Lattice gas on the cubic lattice of linked octahedra, with V₁, V₂, V₃ and V₅

The infinite cubic lattice of linked octahedra consists of the integer points (x, y, z) with exactly two coordinates divisible by 3, with metric R² = x² + y² + z². Each site has an occupation n = 0 or 1, and H = Σ V nᵢnⱼ, counting each pair once, with couplings labelled by symmetry class.

class | R² | example | pairs per site
1 | 1 | (1,0,0) to (2,0,0) | 1/2
2 | 2 | (1,0,0) to (0,1,0) | 2
3 | 4 | (−1,0,0) to (1,0,0) | 1/2
5 | 8 | (2,0,0) to (0,2,0) | 2

Bound the least energy per site E₀ at each density θ from 0 to 1/2, for (V₁, V₂, V₃, V₅) = (6, 3, 1, 1), (4, 1, 1, −1) and (10, −1, 1, 1).

With spatial averages θ = ⟨n⟩ and P = ⟨nᵢnⱼ⟩, the energy per site is E = (1/2)V₁P₁ + 2V₂P₂ + (1/2)V₃P₃ + 2V₅P₅. An inequality that holds in every state of a small cluster can be averaged over all the cluster's symmetry images. That makes it a linear constraint on these moments in any configuration, periodic or not. Below, a, b, c, … are the values on a cluster's sites, in order, and brackets give the classes of their pairs. Coexisting domains of two structures attain the chord between their points (θ, E). Kanamori's method proves a chord to be E₀ by writing E minus the chord as a sum of nonnegative terms.

For (6, 3, 1, 1), E = 3P₁ + 6P₂ + (1/2)P₃ + 2P₅. A search of periodic cells suggests these structures, with moments (θ, P₁, P₂, P₃, P₅):
I: the empty lattice; (0, 0, 0, 0, 0); E = 0
II: particles only where z ≡ 1 mod 3 (6-site cell, space group P4mm); (1/6, 0, 0, 0, 0); E = 0
III: particles only at (0,−1,0), (2,0,0), (0,1,0), (1,0,3), with periods (3,3,0), (3,0,3), (0,3,3) (12-site cell, space group I4/mcm); (1/3, 0, 0, 1/3, 0); E = 1/6
IV: particles only at (0,0,−1), (−1,0,0), (2,0,0), (0,2,0), (0,0,1), (0,1,3), with periods (3,3,0), (3,0,3), (0,3,3) (12-site cell, space group I4cm); (1/2, 0, 1/6, 1/3, 1/6); E = 3/2

Chord I–II is exact, as E = 3P₁ + 6P₂ + (1/2)P₃ + 2P₅ ≥ 0.
On the regular octahedron a (0,0,−1), b (0,−1,0), c (−1,0,0), d (1,0,0), e (0,1,0), f (0,0,1) [ab, ac, ad, ae, bc, bd, bf, ce, cf, de, df, ef in class 2; af, be, cd in 3], the integer N = a+b+c+d+e+f has ⟨N⟩ = 6θ and ⟨N²⟩ = 6θ + 24P₂ + 6P₃, so (N−1)(N−2) ≥ 0 gives L₁ = 1 − 6θ + 12P₂ + 3P₃ ≥ 0.
Chord II–III is exact, as E − (θ − 1/6) = (1/6)L₁ + 3P₁ + 4P₂ + 2P₅ ≥ 0.
On the equilateral triangle a (2,0,0), b (0,2,0), c (0,0,2) [all pairs in class 5], (a+b+c−1)(a+b+c−2) ≥ 0 gives L₂ = 1 − 3θ + 3P₅ ≥ 0.
On (1,0,0), (0,1,0), (0,0,1) [all pairs in class 2], (a+b+c−1)(a+b+c−2) ≥ 0 gives L₃ = 1 − 3θ + 3P₂ ≥ 0.
On the sites of L₁, N = a+b+c+d+e+f has ⟨N⟩ = 6θ and ⟨N²⟩ = 6θ + 24P₂ + 6P₃, so (N−2)(N−3) ≥ 0 gives L₄ = 1 − 4θ + 4P₂ + P₃ ≥ 0.
Chord III–IV is exact, as E − (8θ − 5/2) = (2/3)L₂ + (4/3)L₃ + (1/2)L₄ + 3P₁ ≥ 0.

So at chemical potential μ the ground state has θ = 1/6 for 0 < μ < 1 and θ = 1/3 for 1 < μ < 8. A linear program at fixed θ also bounds E₀, starting from the range that the one-site moment leaves each term alone (Fréchet's inequalities). The table gives its bound at the θ of II, III and IV as larger clusters are admitted, and the worst gap there, relative to the 11/8 by which IV beats a random arrangement with the same θ, which has E = 23/8.

θ | 1/6 | 1/3 | 1/2 | gap
each term alone (Fréchet) | 0 | 0 | 0 | 109%
plus L on ≤ 3 sites | 0 | 0 | 4/3 | 12%
plus L on ≤ 6 sites | 0 | 1/6 | 3/2 | 0

For (4, 1, 1, −1), E = 2P₁ + 2P₂ + (1/2)P₃ − 2P₅. The candidates are:
I: θ = 0, E = 0
V: particles only at (1,−3,0), (0,4,0), (0,0,1), (2,0,3), (0,2,3), (0,0,5), with periods (−3,3,3), (6,3,0), (3,0,6) (42-site cell, space group R-3); (1/7, 0, 0, 0, 1/7); E = −2/7
VI: particles only at (0,0,−1), (3,1,0), (1,3,0), (0,0,1), (2,0,3), (0,2,3), with periods (3,3,3), (3,−3,3), (−3,3,3) (24-site cell, space group Im-3m); (1/4, 0, 0, 1/4, 1/4); E = −3/8
VII: particles only at (0,0,−4), (3,1,−3), (1,3,−3), (3,0,−2), (0,3,−2), (0,−4,0), (3,−2,0), (−4,0,0), (1,0,0), (4,0,0), (5,0,0), (0,1,0), (3,2,0), (6,2,0), (−2,3,0), (2,3,0), (0,4,0), (0,5,0), (2,6,0), (3,−3,1), (0,0,1), (−3,3,1), (3,0,2), (6,0,2), (0,3,2), (0,6,2), (1,−3,3), (0,−2,3), (−2,0,3), (2,0,3), (−3,1,3), (0,2,3), (0,0,4), (0,0,5), (2,0,6), (0,2,6), with periods (3,3,3), (−3,9,−3), (−3,−3,9) (96-site cell, space group R3m); (3/8, 1/16, 1/8, 1/8, 3/8); E = −5/16
VIII: particles only where y + z ≡ 0 mod 2 (12-site cell, space group P4/mmm); (1/2, 1/6, 1/6, 1/2, 1/2); E = −1/12

On (2,0,0), (0,2,0) [in class 5], L₅ = ⟨b(1−a)⟩ = θ − P₅ ≥ 0.
Chord I–V is exact, as E + 2θ = 2L₅ + 2P₁ + 2P₂ + (1/2)P₃ ≥ 0.
On a (0,0,−1), b (0,−1,0), c (−1,0,0), d (1,0,0), e (2,0,0), f (0,1,0), g (0,2,0), k (0,0,1), add these lines, whose means follow the arrows:
  4(e + g) − 2(a + b + c + d + f + k) → −4θ
  6(de + fg) → 12P₁
  2(ab + ac + ad + af + bc + bd + bk + cf + ck + df + dk + fk) → 24P₂
  2(ak + bf + cd) → 6P₃
  −10eg → −10P₅
  2(be + cg) + ae + ag + ek + gk − 4(dg + ef) → 0, in a further class 4, with R² = 5
Over 2⁸ states the least sum is −2, so L₆ = 1 − 2θ + 6P₁ + 12P₂ + 3P₃ − 5P₅ ≥ 0.
Chord V–VI is exact, as E − (−(5/6)θ − 1/6) = (7/6)L₅ + (1/6)L₆ + P₁ ≥ 0.
On the sites of L₆, add:
  4(e + g) − 2(a + b + c + d + f + k) → −4θ
  6(de + fg) → 12P₁
  ab + ac + ad + af + bc + bd + bk + cf + ck + df + dk + fk → 12P₂
  ak + bf + cd → 3P₃
  −11eg → −11P₅
  2(be + cg) + ae + ag + ek + gk − 4(dg + ef) → 0, in class 4
Over 2⁸ states the least sum is −3, so L₇ = 3 − 4θ + 12P₁ + 12P₂ + 3P₃ − 11P₅ ≥ 0.
Chord VI–VII is exact, as E − ((1/2)θ − 1/2) = (1/6)L₅ + (1/6)L₇ ≥ 0.
On the sites of L₆, add:
  3(e + g) − 3(a + b + c + d + f + k) → −12θ
  6(de + fg) → 12P₁
  ab + ac + ad + af + bc + bd + bk + cf + ck + df + dk + fk → 12P₂
  ak + bf + cd → 3P₃
  −11eg → −11P₅
  2(be + cg) + ae + ag + ek + gk − 4(dg + ef) → 0, in class 4
Over 2⁸ states the least sum is −6, so L₈ = 6 − 12θ + 12P₁ + 12P₂ + 3P₃ − 11P₅ ≥ 0.
Chord VII–VIII is exact, as E − ((11/6)θ − 1) = (1/6)L₅ + (1/6)L₈ ≥ 0.
So θ = 1/7 for −2 < μ < −5/6, θ = 1/4 for −5/6 < μ < 1/2 and θ = 3/8 for 1/2 < μ < 11/6. At θ = 1/2 the linear program's bound, with Fréchet's inequalities always kept, drops from −1/12 to −1/4 without L₈. No other single L matters there.

For (10, −1, 1, 1), E = 5P₁ − 2P₂ + (1/2)P₃ + 2P₅. The candidates are:
I: θ = 0, E = 0
IX: particles only at (0,0,−1), (0,−1,0), (−1,0,0), (1,0,0), (0,1,0), (0,0,1), with periods (3,3,3), (3,−3,3), (−3,3,3) (24-site cell, space group Im-3m); (1/4, 0, 1/4, 1/4, 0); E = −3/8
X: particles only where 2x + 3y + 3z ≡ 0, 5 mod 6 (12-site cell, space group P4mm); (5/12, 0, 1/3, 1/3, 1/6); E = −1/6
XI: particles only where x − y − z ≡ 2 mod 3 (6-site cell, space group R3m); (1/2, 0, 1/4, 0, 1/4); E = 0

On (−1,0,0), (1,0,0) [in class 3], L₉ = ⟨a(1−b)⟩ = θ − P₃ ≥ 0.
On (−1,0,0), (1,0,0), (0,1,0) [ac, bc in 2; ab in 3], (a+b−c)(a+b−c−1) ≥ 0 gives L₁₀ = θ − 2P₂ + P₃ ≥ 0.
Chord I–IX is exact, as E + (3/2)θ = (1/2)L₉ + L₁₀ + 5P₁ + 2P₅ ≥ 0.
On a (1,0,0), b (2,0,0), c (0,1,0), d (0,2,0), e (0,0,2), add:
  a + c − 2(b + d + e) → −4θ
  3(ab + cd) → 6P₁
  −4ac → −4P₂
  2(bd + be + de) → 6P₅
  ae + ce − (ad + bc) → 0, in class 4
Over 2⁵ states the least sum is −2, so L₁₁ = 1 − 2θ + 3P₁ − 2P₂ + 3P₅ ≥ 0.
On (1,0,0), (2,0,0), (0,1,0) [ab in 1; ac in 2; bc in 4], (a+b−c)(a+b−c−1) ≥ 0 gives θ + P₁ − P₂ − P₄ ≥ 0. On (1,0,0), (0,1,0), (3,1,0) [ab in 2; ac in 4; bc in a further class 6, with R² = 9], (a−b+c)(a−b+c−1) ≥ 0 gives θ − P₂ + P₄ − P₆ ≥ 0. On a (1,0,0), b (2,0,0), c (0,2,0), d (3,2,0) [ab in 1; ac, bd in 4; ad, bc in 5; cd in 6], N = a+b+c+d has ⟨N⟩ = 4θ and ⟨N²⟩ = 4θ + 2P₁ + 4P₅ + 4P₄ + 2P₆, so (N−1)(N−2) ≥ 0 gives 1 − 4θ + P₁ + 2P₅ + 2P₄ + P₆ ≥ 0. Adding these three with weights 3, 1 and 1 cancels P₄ and P₆ and leaves L₁₂ = 1 + 4P₁ − 4P₂ + 2P₅ ≥ 0.
On a (0,−2,0), b (0,−1,0), c (−2,0,0), d (−1,0,0), e (1,0,0), f (2,0,0), g (0,1,0), k (0,2,0), l (0,0,1), m (0,0,2), add:
  2(b + d + e + g) − 2(a + c + f + k) − 4(l + m) → −8θ
  4lm + 2(ab + cd + ef + gk) → 12P₁
  −3(bd + be + dg + eg) → −12P₂
  2(bg + de) → 4P₃
  2(am + cm + fm + km) + ac + af + ck + fk → 12P₅
  2(al + cl + fl + kl) − (ad + ae + bc + bf + cg + dk + ek + fg) → 0, in class 4
Over 2¹⁰ states the least sum is −4, so L₁₃ = 1 − 2θ + 3P₁ − 3P₂ + P₃ + 3P₅ ≥ 0.
Chord IX–X is exact, as E − ((5/4)θ − 11/16) = (1/8)L₁₁ + (1/16)L₁₂ + (1/2)L₁₃ + (23/8)P₁ ≥ 0.
On a (1,0,0), b (0,1,0), c (0,2,0), d (2,0,0) [bc, da in 1; ab in 2; cd in 5], one of a = b, b ≠ c, c ≠ d, d ≠ a must fail. Their failure rates obey (2θ − 2P₂) + 2(1 − 2θ + 2P₁) + (1 − 2θ + 2P₅) ≥ 1, or L₁₄ = 1 − 2θ + 2P₁ − P₂ + P₅ ≥ 0.
Chord X–XI is exact, as E − (2θ − 1) = (1/2)L₁₃ + (1/2)L₁₄ + (5/2)P₁ ≥ 0.
So θ = 1/4 for −3/2 < μ < 5/4 and θ = 5/12 for 5/4 < μ < 2. At θ = 1/2 the linear program's bound drops from 0 to −1/16 without L₁₄. No other single L matters there.

The searches whose results were kept took 0.8 s.